First hole band in a continuum model of twisted bilayer WSe₂ at 3.7°

Take a moiré period of 5.1 nm and a mass of 0.43 mₑ, rounded so that a wave p = (h, j), in reciprocal vectors 60° apart, costs 179|p|² = 179(h² + hj + j²) meV. Summing over g = (1, 0), (−1, 1), (0, −1), and with illustrative couplings, one valley's holes see −16 Σ cos(g·r + 145°) in layer 1 and −16 Σ cos(g·r − 145°) in layer 2. Tunnelling out of layer 2 multiplies by −9 Σ exp(iq·r), over q = (−1/3, −1/3), (2/3, −1/3), (−1/3, 2/3). Bloch vector k has p = k + G + K in layer 1 and k + G − K in layer 2, with K = (1/3, 1/3). G is any reciprocal vector. With bands E₁(k) ≤ E₂(k) ≤ …, bound the first one's width W and the gap Δ = min E₂ − max E₁, and test whether the band is topological.

Bounds not marked as approximate are rounded outwards (lower ones down, upper ones up), scaled squared distances up and margins down. Percentages and bounds on W and Δ come from the printed numbers.

The potential is at least −43.6 and the tunnelling at most 27 in norm, so H ≥ 179|p|² − 70.6. Using that on the waves beyond a cutoff, in the Schur complement, gives a lower matrix to set against Ritz's. At Γ and ±K, combine each wave with its turns by 120°, which takes (1, 0) to (−1, 1), and by 240°, weighted by 1, ωᵐ and ω²ᵐ, with ω = exp(2πi/3). H conserves this rotation index m, and the waves with |p|² ≤ 1/3 give these small matrices:

k | m | layer: diagonal entry | size of coupling | lowest level ≤ | with more waves
Γ | 0 | 1: 179/3 − 16 cos 145° ≈ 72.77; 2: 179/3 − 16 cos 145° ≈ 72.77 | 18 | 54.8 | [54.3, 54.4]
Γ | 1 | 1: 179/3 − 16 cos 265° ≈ 61.06; 2: 179/3 − 16 cos 265° ≈ 61.06 | 9 | 52.1 | [51.1, 51.2]
Γ | 2 | 1: 179/3 − 16 cos 25° ≈ 45.17; 2: 179/3 − 16 cos 25° ≈ 45.17 | 9 | 36.2 | [35.6, 35.7]
K | 0 | 1: 179/3 − 16 cos 145° ≈ 72.77; 2: 0 | 9√3 | −3.1 | [−5.0, −4.9]
K | 1 | 1: 179/3 − 16 cos 25° ≈ 45.17 | – | 45.2 | [42.6, 42.7]
K | 2 | 1: 179/3 − 16 cos 265° ≈ 61.06 | – | 61.1 | [59.3, 59.4]

Inversion with the layers swapped gives −K the levels of K, with the same m. In the whole zone |k| ≤ 1/√3, and one lower matrix serves for all levels below 52 if the omitted waves lie higher:

waves | omitted waves at least | upper − lower for E₁ and E₂ at the corners
24 | 179(√(13/3) − 1/√3)² − 70.6 ≈ 334 | up to about 0.15
42 | 179(√(19/3) − 1/√3)² − 70.6 ≈ 603 | up to about 0.0011

The symmetry k → −k, the rotations and a mirror with complex conjugation leave 1/12 of the zone, a triangle with corners Γ = (0, 0), M = (1/2, 0) and K = (1/3, 1/3). Cut it into cells, and let μ ≤ E₁ be the lower matrix's least eigenvalue. For any point c, μ − 179|k − c|² is concave in k, so its least value at the corners bounds the whole cell. With rounded entries, four triangles give E₁ ≥ −5.2:

corners | μ there | c | 179 × squared distance to c | least difference
Γ, M, (1/6, 1/6) | 35.6, 4.1, 8.6 | (0.38, 0.06) | 30.6, 2.0, 6.2 | 2.1
(1/6, 1/6), (1/3, 1/12), K | 8.6, 4.4, −5.0 | (0.33, 0.31) | 12.7, 9.1, 0.2 | −5.2
(1/3, 1/12), (5/12, 1/6), K | 4.4, −1.8, −5.0 | (0.33, 0.31) | 9.1, 2.8, 0.2 | −5.2
(1/3, 1/12), M, (5/12, 1/6) | 4.4, 4.1, −1.8 | (5/12, 1/6) | 3.8, 3.8, 0 | −1.8

From above, freeze each cell's lowest state at its centre. Its energy is convex in k, so the corners prove E₁ ≤ 43.6:

corners | frozen state's energy there
Γ, (1/4, 0), (1/12, 1/12) | 43.6, 17.2, 25.7
(1/12, 1/12), (1/4, 0), (1/6, 1/6) | 25.1, 17.3, 9.5
(1/6, 1/6), M, K | 9.2, 8.4, −4.1
(1/4, 0), M, (1/6, 1/6) | 16.3, 5.8, 11.1

E₂ is bounded from below like E₁, after adding to the lower matrix a large multiple of the projector on the centre's lowest state, which has rank one. Conversely, E₁ ≤ −4.954 at K, E₁ ≥ 35.653 at Γ and E₂ ≤ 17.058 at M, so Δ ≤ −18.595 and W ≥ 40.607. The slack is the distance to that, as a share of it. Now bisect the worst cell repeatedly, each half keeping its parent's bound if that is better. Here the corner values and distances aren't rounded.

triangles, at most | min E₁ ≥ | max E₁ ≤ | min E₂ ≥ | W ≤ | slack | time
4 | −5.1 | 43.6 | 13.7 | 48.7 | 20% | 0.2 s
16 | −5.025 | 35.658 | 16.995 | 40.683 | 0.19% | 0.8 s

So 40.607 ≤ W ≤ 40.683 and −18.663 ≤ Δ ≤ −18.595 meV. The bands overlap in energy, so these bounds don't show that band 1 is separate, or decide its Chern number.

As the bias (half of which is added to layer 1, and half taken from the last layer) varies from its 0 meV, these are the lowest state's m and the least margin by which it lies below the next:

bias | Γ | K | −K
0 | 2, by 15 | 0, by 47 | 0, by 47
5 | 2, by 15 | 0, by 52 | 0, by 42
15 | 2, by 15 | 0, by 62 | 0, by 33
40 | 2, by 16 | 0, by 86 | 0, by 10
80 | 2, by 16 | 0, by 124 | 1, by 16

So bands 1 and 2 touch at −K between 40 and 80.